Positive kernels for the spin-1 chain with XX couplings (2/3)^(r − 1)

Each site n ∈ ℤ has a spin Sₙ of length 1 (ħ = 1), and

H = Σₙ Σᵣ J(r) (SˣₙSˣₙ₊ᵣ + SʸₙSʸₙ₊ᵣ),

with J(r) = (2/3)^(r − 1) for every r ≥ 1. Bound the ground-state energy per site, e, with no cut-off on the range.

Bounds are rounded outwards (lower ones down, upper ones up), and each term of a lower bound is rounded down. Gaps and percentages come from the printed numbers.

For a block of ℓ adjacent spins with total spin T, let Q(ℓ) = (Tˣ)² + (Tʸ)² ≥ 0. Summed over positions, it holds each pair at distance r < ℓ with weight 2(ℓ − r), and each [(Sˣₙ)² + (Sʸₙ)²] with weight ℓ. Since J = 1, 2/3, 4/9, 8/27, 16/81, 32/243, … is convex, the numbers a(ℓ) = [J(ℓ − 1) − 2J(ℓ) + J(ℓ + 1)]/2 are positive: a(4) = 2/81, a(5) = 4/243, a(6) = 8/729, a(7) = 16/2187, …. Per site, the sum of a(ℓ)Q(ℓ) over ℓ ≥ 4 is ½G(0) [(Sˣₙ)² + (Sʸₙ)²] + Σᵣ G(r) [SˣₙSˣₙ₊ᵣ + SʸₙSʸₙ₊ᵣ], where G equals J for r ≥ 3 and continues inwards along a straight line, G(2) = 16/27, G(1) = 20/27 and G(0) = 8/9. G is called a positive kernel because this operator is nonnegative.

Taking that operator out of H leaves J − G = 7/27 at r = 1 and 2/27 at r = 2, and the self-energy −(4/9) [(Sˣₙ)² + (Sʸₙ)²]. This is the sum of the translates of

K = (7/54) (Sˣ₁Sˣ₂ + Sʸ₁Sʸ₂ + Sˣ₂Sˣ₃ + Sʸ₂Sʸ₃) + (2/27) (Sˣ₁Sˣ₃ + Sʸ₁Sʸ₃) − (4/27) [(Sˣ₁)² + (Sʸ₁)² + (Sˣ₂)² + (Sʸ₂)² + (Sˣ₃)² + (Sʸ₃)²],

and so at least K's lowest level per site. The sectors of K begin at −1.02255 for total Sᶻ = 0 (7 states), −0.923 for ±1 (6), −0.743 for ±2 (3) and −4/9 for ±3 (1). So e ≥ −1.0226.

A matrix-product state of bond dimension 24, with blocks of over 49 spins bounded piecewise by Cauchy–Schwarz, gives e ≤ −0.771. It has ⟨Q(4)⟩ = 1.18, ⟨Q(5)⟩ = 1.59, ⟨Q(6)⟩ = 1.44, ⟨Q(7)⟩ = 1.73 and ⟨Q(12)⟩ = 2.08. Its Σ a(ℓ)⟨Q(ℓ)⟩ over 4 ≤ ℓ ≤ 49 is 0.11, which is 44% of the gap from −0.771 down to −1.0226.

Using only blocks with ℓ ≥ 6 gives G(0), …, G(4) ≈ 0.5267, 0.4609, 0.3951, 0.3292, 0.2634, so J − G ≈ 0.5391, 0.2716, 0.1152, 0.0329. Sharing each remaining term unevenly among its copies on five spins gives

K = 0.11 (Sˣ₁Sˣ₂ + Sʸ₁Sʸ₂) + 0.15955 (Sˣ₂Sˣ₃ + Sʸ₂Sʸ₃) + 0.15955 (Sˣ₃Sˣ₄ + Sʸ₃Sʸ₄) + 0.11 (Sˣ₄Sˣ₅ + Sʸ₄Sʸ₅) + 0.09 (Sˣ₁Sˣ₃ + Sʸ₁Sʸ₃) + 0.0916 (Sˣ₂Sˣ₄ + Sʸ₂Sʸ₄) + 0.09 (Sˣ₃Sˣ₅ + Sʸ₃Sʸ₅) + 0.0576 (Sˣ₁Sˣ₄ + Sʸ₁Sʸ₄) + 0.0576 (Sˣ₂Sˣ₅ + Sʸ₂Sʸ₅) + 0.0329 (Sˣ₁Sˣ₅ + Sʸ₁Sʸ₅) + 0.02 [(Sˣ₁)² + (Sʸ₁)²] − 0.17 [(Sˣ₂)² + (Sʸ₂)²] + 0.0366 [(Sˣ₃)² + (Sʸ₃)²] − 0.17 [(Sˣ₄)² + (Sʸ₄)²] + 0.02 [(Sˣ₅)² + (Sʸ₅)²].

The lowest sectors of K begin at −0.8614 for total Sᶻ = 0, −0.8611 for ±1, −0.848 for ±2 and −0.790 for ±3. So e ≥ −0.8614 − 0.0002 (rounding of the couplings) = −0.8616.

Below, couplings that fit in a cluster are bounded by minimizing over density matrices with equal left and right marginals. The longer ones are each set to their least value, about −1.414 J(r), or absorbed in a kernel that equals J at those distances. It is the straight line, or an optimized one that may hold any squares of weighted sums of 25 adjacent spins. A gap is the distance to −0.771 as a fraction of |e| ≈ 0.771.

spins | ΣJ beyond the cluster | bond by bond | gap | straight line | gap | optimized | gap | its time
3 | 1.3 | −2.997 | 289% | −1.006 | 30% | −0.912 | 18% | 0.1 s
4 | 0.89 | −2.322 | 201% | −0.928 | 20% | −0.871 | 13% | 0.1 s
5 | 0.59 | −1.770 | 130% | −0.857 | 11% | −0.821 | 6.5% | 0.5 s

Altogether −0.821 ≤ e ≤ −0.771. The lower bound comes from the table's optimized entry for five spins, by a separate certificate that is not printed. On five spins the optimized kernel leaves a gap of 0.050, 20 times smaller than the 0.999 from bounding far bonds one by one. The kernels there, and the uncertified means of SˣₙSˣₙ₊ᵣ + SʸₙSʸₙ₊ᵣ, are:

r | J | straight-line G | optimized G | mean with the optimized G | in the trial state
0 | – | 0.53 | 0.41 | – | –
1 | 1.0 | 0.46 | 0.37 | −1.040 | −1.052
2 | 0.67 | 0.40 | 0.32 | 0.689 | 0.631
3 | 0.44 | 0.33 | 0.28 | −0.654 | −0.469
4 | 0.30 | 0.26 | 0.25 | 0.593 | 0.355